N-representability conditions beyond T1 and T2: 5 electrons in 6 orbitals of FeN²⁺ at 2.65 Å

FeN²⁺, with its nuclei 2.65 Å apart along z. We keep 5 electrons in 6 localized ROHF/def2-SVP orbitals of the doublet, and freeze the other 26. Filled in the mean field: 1 = dδ(Fe), 2 = dπ(Fe). Half filled: 3 = dδ′(Fe). Empty: 4 = p(N), 5 = p′(N), 6 = dz²(Fe).

H = Σ h_pq E_pq + ½ Σ (pq|rs)(E_pq E_rs − δ_qr E_ps), where E_pq = a_p†a_q + b_p†b_q, and a and b annihilate up and down electrons. Our bounds are for this finite model, defined by these rounded integrals, with h_pq = h_qp, (pq|rs) = (qp|rs) = (rs|pq) and all others zero. All energies are in millihartree.
h11 = −4042, h22 = −3828, h33 = −4056, h44 = −1820, h55 = −1659, h66 = −4000, h16 = −39, h24 = −639
(11|11) = 868, (11|22) = 750, (11|33) = 838, (11|44) = 242, (11|55) = 198, (11|66) = 799, (22|22) = 757, (22|33) = 753, (22|44) = 282, (22|55) = 235, (22|66) = 770, (33|33) = 882, (33|44) = 243, (33|55) = 199, (33|66) = 806, (44|44) = 658, (44|55) = 619, (44|66) = 251, (55|55) = 722, (55|66) = 207, (66|66) = 882
(12|12) = 29, (13|13) = 18, (14|14) = 3, (16|16) = 39, (23|23) = 30, (24|24) = 83, (25|25) = 3, (26|26) = 22, (34|34) = 3, (36|36) = 39, (45|45) = 34, (46|46) = 2
(11|24) = 165, (22|16) = 17, (22|24) = 155, (33|16) = −3, (33|24) = 166, (44|16) = 2, (44|24) = −110, (55|24) = −113, (66|24) = 169
(12|14) = 9, (12|26) = −8, (12|35) = −1, (12|46) = −2, (13|36) = 2, (14|26) = −2, (14|46) = −1, (15|23) = 1, (16|24) = 5, (23|34) = 9, (23|56) = 1, (25|36) = −2, (25|45) = −9, (26|35) = 1, (26|46) = 7, (36|45) = −1

We want a narrow window on the energy E of the lowest doublet. What should we reach for if even the three-index conditions T1 and T2 aren't enough? The variational 2-RDM (two-electron reduced density matrix) lower bound, or bootstrap, is a semidefinite program. Its unknowns are the one- and two-body moments (expectation values), and it minimizes ⟨H⟩ under conditions that the true state meets. The moments that it finds, the minimizer, need not be those of any state. They can be taken real, and averaged over spin rotations and the changes of orbitals' signs that leave H unchanged. For an open shell, averaging over rotations makes the program smaller but the bound weaker. We start with the sum rules ⟨N⟩ = 5, ⟨E_pq N⟩ = 5⟨E_pq⟩ and ⟨S²⟩ = ¾, and with ⟨O†O⟩ ≥ 0 for every O that removes two electrons (the P condition), adds two (Q) or moves one (G). Once we have added the three-index conditions, we set a target for the gap. At each step we try several further conditions, and keep the cheapest that meets the target, or else the cheapest that gains at least nine tenths as much as the best.

For orbital 1, say, n1 = E11, q1 = n1 − 1, S1 is its spin, and s1 and d1 project on single and double occupation. A configuration lists the number of electrons in each orbital. The upper bound comes from a trial state, here the lowest doublet eigenvector, at −12189.163. Its main configurations, with their weights rounded down, are 111011 51.8%, 211010 39.8%, 101111 3.8%, 201110 3.0%, 011012 1.2%, 001112 0.09%. Numbers are computed in floating point unless they are called proved. Proved bounds are rounded outwards. Unproved energies and gains can be off by 1 in their last digit, as we round them so that they add up. Working uses the printed numbers, an expectation value given without working uses the unrounded moments, and a 0 may be a small number rounded.

P, Q and G give −12234.760, which leaves a gap of 45.597. We show a few of the moments, rounded, in units of 10⁻³. We mostly pick ones that differ a lot from the trial state's, or that a test below depends on.
moment | meaning | trial state | minimizer
n6 | electrons in dz²(Fe) | 584 | 937
s3 | dδ′(Fe) singly occupied | 999 | 627
S1·S5 | spin correlation of dδ(Fe) and p′(N) | −129 | −257
S1·S6 | spin correlation of dδ(Fe) and dz²(Fe) | −167 | 27
S5·S6 | spin correlation of p′(N) and dz²(Fe) | −121 | −369
E42 | an electron from dπ(Fe) to p(N) | 255 | 174
E32² | a pair from dπ(Fe) to dδ′(Fe) | 0 | −286
Against the trial state, the minimizer changes the terms of H that move no electrons by −23.59. Among the others, it saves most on moving a pair from dπ(Fe) to dδ′(Fe) (−8.60), then an electron from dπ(Fe) to p(N) (−7.21), then a pair from dδ(Fe) to dπ(Fe) (−5.38).

Erdahl's T1 condition is ⟨O†O + OO†⟩ ≥ 0 for any sum O of products of three annihilators. The three-body terms cancel. T2 is like T1, but for products of a creator followed by two annihilators. The negative eigenvalues of the whole T1 matrix, over spin orbitals, add up to −2908 in those units, with most weight on products of the orbitals 135 (13%), 236 (7%), 123 (7%) and 256 (6%). Those of T2 add up to −13325, led by 2†35 (3%), 5†35 (3%), 5†13 (3%) and 5†26 (3%).

To find the numbered tests, we scan thousands of simple inequalities at the minimizer, and pick a few that it breaks, favouring short ones with a large estimated gain. For contrast, we sometimes add one that it meets.

(1) While p′(N) holds one electron, the other orbitals have spin 0 or 1, to make ½ in all. Then S5·S = ½(S² + S5² − (S − S5)²) is ¾ or −¼. So S5·S ≥ −¼ s5.
⟨S5·S⟩ = ⟨¾ s5 + S1·S5 + S2·S5 + S3·S5 + S4·S5 + S5·S6⟩ = ¾(871) + (−257) + (−265) + (−398) + (−20) + (−369) ≈ −656
⟨¼ s5 + S5·S⟩ = ¼(871) + (−656) ≈ −438, which is impossible. The trial state gives 0.1.

(2) Let T = S4 + S5, the spin of p(N) and p′(N), and R = S − T. They must couple to spin ½, so T·S = ½(S² + T² − R²) is 0 if T² = 0, and otherwise has these ranges: T² = ¾, −¼ to ¾; T² = 2, −½ to 1. So T² + 3 T·S ≥ 0.
⟨T²⟩ = ⟨¾ s4 + ¾ s5 + 2 S4·S5⟩ = ¾(128) + ¾(871) + 2(−20) ≈ 709
⟨T·R⟩ = ⟨S1·S4 + S2·S4 + S3·S4 + S4·S6 + S1·S5 + S2·S5 + S3·S5 + S5·S6⟩ = −20 + (−78) + 11 + (−47) + (−257) + (−265) + (−398) + (−369) = −1423
With T·S = T² + T·R, ⟨T² + 3 T·S⟩ = ⟨4 T² + 3 T·R⟩ = 4(709) + 3(−1423) = −1433, which is impossible. The trial state gives 81.

T2′ extends T2 by letting each of its two squares add its own single annihilators, on any of the same orbitals, to O.
Adding all of T1, which costs 2695, leaves 31.842. Adding all of T2′ as well, which costs 30201, leaves 11.295.

Step 1. Together they give −12200.458, which leaves a gap of 11.295. We set a target of 0.7. The unit is now 10⁻⁴.
moment | meaning | trial state | minimizer
q5 | excess electrons in p′(N) | −11 | −4374
s5 | p′(N) singly occupied | 9989 | 5626
S2·S4 | spin correlation of dπ(Fe) and p(N) | −3 | −1072
S3·S4 | spin correlation of dδ′(Fe) and p(N) | 1 | −1002
E42² | a pair from dπ(Fe) to p(N) | −2 | −791
Against the trial state, the minimizer changes the terms of H that move no electrons by +0.02. Among the others, it saves most on moving a pair from dπ(Fe) to p(N) (−6.55), then a pair from dπ(Fe) to dδ′(Fe) (−3.70), then a pair from dδ′(Fe) to dz²(Fe) (−3.23).

(3) The spin of dπ(Fe) can't pair fully with p(N) and p′(N) at once. They have spin j ≤ 1, and its product with a spin ½ is at least −(j + 1)/2. So S2·(S4 + S5) ≥ −s2.
⟨s2 + S2·S4 + S2·S5⟩ = 4616 + (−1072) + (−1449) = 2095, so it holds. The trial state gives 5941.

(4) While p(N) holds one electron, the other orbitals have spin 0 or 1, to make ½ in all. Then S4·S = ½(S² + S4² − (S − S4)²) is ¾ or −¼. So S4·S ≥ −¼ s4.
⟨S4·S⟩ = ⟨¾ s4 + S1·S4 + S2·S4 + S3·S4 + S4·S5 + S4·S6⟩ = ¾(3452) + (−701) + (−1072) + (−1002) + (−109) + (−910) = −1205
⟨¼ s4 + S4·S⟩ = ¼(3452) + (−1205) = −342, which is impossible. The trial state gives 438. Mixing in 342/780 ≈ 44% of the trial state would repair it, so alone it can close at most that much of the gap.

(5) Let T = S4 + S5, the spin of p(N) and p′(N), and R = S − T. They must couple to spin ½, so T·S = ½(S² + T² − R²) is 0 if T² = 0, and otherwise has these ranges: T² = ¾, −¼ to ¾; T² = 2, −½ to 1. So T² + 3 T·S ≥ 0.
⟨T²⟩ = ⟨¾ s4 + ¾ s5 + 2 S4·S5⟩ = ¾(3452) + ¾(5626) + 2(−109) = 6590.5
⟨T·R⟩ = ⟨S1·S4 + S2·S4 + S3·S4 + S4·S6 + S1·S5 + S2·S5 + S3·S5 + S5·S6⟩ = −701 + (−1072) + (−1002) + (−910) + (−1189) + (−1449) + (−1866) + (−1522) = −9711
With T·S = T² + T·R, ⟨T² + 3 T·S⟩ = ⟨4 T² + 3 T·R⟩ = 4(6590.5) + 3(−9711) = −2771, which is impossible. The trial state gives 810.

We can ask that a few orbitals have a positive reduced density matrix, with only the electron numbers and spins that the other orbitals can complete. Its higher moments are new unknowns, shared with any other condition on those orbitals. Three-positivity is ⟨O†O⟩ ≥ 0 for every O with terms of degree one and three, with the three-body moments as new unknowns.
A condition's cost is its number of Lagrange multipliers: one for an equation or inequality, and r(r + 1)/2 for each spin block with r rows, which makes 2034 for P, Q and G. Its least eigenvalue is that of its matrix at the current minimizer, in the moments' units, with a row for each distinct product of operators. Its gain is the rise in the bound when we add it and solve again. A density matrix has a row for each allowed state. Higher moments are chosen to make the least eigenvalue as large as possible, even where kept conditions share them.
To search for good orbitals for a type and size of condition, we find its least eigenvalue on up to 20 sets, and try those where it is lowest. Other candidates may just take the orbitals of a numbered test.
condition | cost | least eigenvalue | gain
(4) alone | 1 | – | 0.773
(5) for every choice of orbitals | 15 | – | 2.431
density matrix of {1,3,6} | 104 | −16 | 1.493
density matrix of {1,2,3,6} | 846 | −16 | 5.920
density matrix of {1,2,4,6} | 846 | −6.8 | 1.585
density matrix of {2,3,4,6} | 846 | −6.1 | 0.437
density matrices of all triples | 2080 | −16 | 1.837
three-positivity on {1,2,3,6} | 5732 | −84 | 1.887
three-positivity on {1,2,3,4,6} | 21330 | −138 | 4.070
three-positivity on {1,2,3,5,6} | 21330 | −85 | 1.983
We keep the density matrix of {1,2,3,6}, and the gap falls to 5.375.

Step 2.
moment | meaning | trial state | minimizer
q5 | excess electrons in p′(N) | −11 | −4399
s5 | p′(N) singly occupied | 9989 | 5601
q2n4 | excess electrons in dπ(Fe) times electrons in p(N) | −700 | −1382
S5·S6 | spin correlation of p′(N) and dz²(Fe) | −1212 | −1130
E42² | a pair from dπ(Fe) to p(N) | −2 | −968

(6) While p′(N) holds one electron, the other orbitals have spin 0 or 1, to make ½ in all. Then S5·S = ½(S² + S5² − (S − S5)²) is ¾ or −¼. So S5·S ≥ −¼ s5.
⟨S5·S⟩ = ⟨¾ s5 + S1·S5 + S2·S5 + S3·S5 + S4·S5 + S5·S6⟩ = ¾(5601) + (−730) + (−1833) + (−2264) + (−142) + (−1130) ≈ −1898
⟨¼ s5 + S5·S⟩ = ¼(5601) + (−1898) ≈ −498, which is impossible. The trial state gives 0.8.

(7) X = q2 + n4, the electrons in dπ(Fe) and p(N) less 1, takes integer values, so X² ≥ X.
⟨X⟩ = ⟨q2 + n4⟩ = 168 + 4117 = 4285
⟨X²⟩ = ⟨1 + n4 − s2 + 2 d4 + 2 q2n4⟩ = 10000 + 4117 − 8059 + 2(317) + 2(−1382) = 3928
⟨½X(X − 1)⟩ = ½(3928) − ½(4285) = −178.5, which is impossible. The trial state gives 0.1.

The Brillouin conditions are ⟨[H, E_pq]⟩ = 0, which holds in any eigenstate.
condition | cost | least eigenvalue | gain
(7) alone | 1 | – | 0.015
(6) alone | 1 | – | 0.973
Brillouin conditions | 15 | – | 0.039
density matrix of {1,2,4} | 104 | −7.7 | 0.029
density matrix of {1,2,3,4} | 846 | −3.4 | 0.588
density matrix of {1,2,4,5} | 846 | −3.3 | 0.129
density matrix of {1,2,4,6} | 846 | −3.6 | 1.677
three-positivity on {1,2,4,5} | 5732 | −11 | 0.070
three-positivity on {1,2,3,4,6} | 21330 | −17 | 1.698
three-positivity on {1,2,4,5,6} | 21330 | −17 | 0.615
We keep the density matrix of {1,2,4,6}, and the gap falls to 3.698.

Step 3.
moment | meaning | trial state | minimizer
q5 | excess electrons in p′(N) | −11 | −3843
s5 | p′(N) singly occupied | 9989 | 6157
S3·S4 | spin correlation of dδ′(Fe) and p(N) | 1 | −1359
E42² | a pair from dπ(Fe) to p(N) | −2 | −874
E61E42 | electrons from dδ(Fe) to dz²(Fe) and from dπ(Fe) to p(N) | 1077 | 78

condition | cost | least eigenvalue | gain
density matrix of {1,5,6} | 104 | −4.7 | 0.075
density matrix of {1,2,5,6} | 846 | −1.9 | 0.119
density matrix of {1,3,5,6} | 846 | −1.9 | 0.093
density matrix of {1,4,5,6} | 846 | −1.9 | 0.089
three-positivity on {1,3,5,6} | 5732 | −15 | 0.028
three-positivity on {1,2,3,4,6} | 21330 | −0.82 | 1.037
three-positivity on {1,2,3,5,6} | 21330 | −26 | 0.052
three-positivity on {1,3,4,5,6} | 21330 | −22 | 0.058
We keep three-positivity on {1,2,3,4,6}, and the gap falls to 2.661.

In one more step we solve with 7 conditions, but the one that we would keep narrows the gap by only 4%. We stop without it.

These three additions cost 23022, and fall short of the target. Leaving out each addition in turn would lose 4.280, 1.016 and 1.037. With our additions but without T2′, the gap would be 4.343. For the member of the multiplet with Sz = S, which S₊ annihilates, instead of the average over rotations, P, Q, G, T1 and T2′ alone would leave 2.856.

For the conditions that we kept, the Lagrange multipliers write H as a constant plus terms with nonnegative expectation values (a sum-of-squares certificate, too long to print). Rounding them and the trial state, checking in exact arithmetic and rounding the result outwards proves −12191.825 ≤ E ≤ −12189.163.
Evaluating the certificate in the trial state shows where the remaining gap is, rounded so as to add up: 0.011 in P, 0.678 in all of T2′, 0.165 in the density matrix of {1,2,3,6}, 0.803 in the density matrix of {1,2,4,6} and 1.004 in three-positivity on {1,2,3,4,6}. The other conditions have under 0.001 each.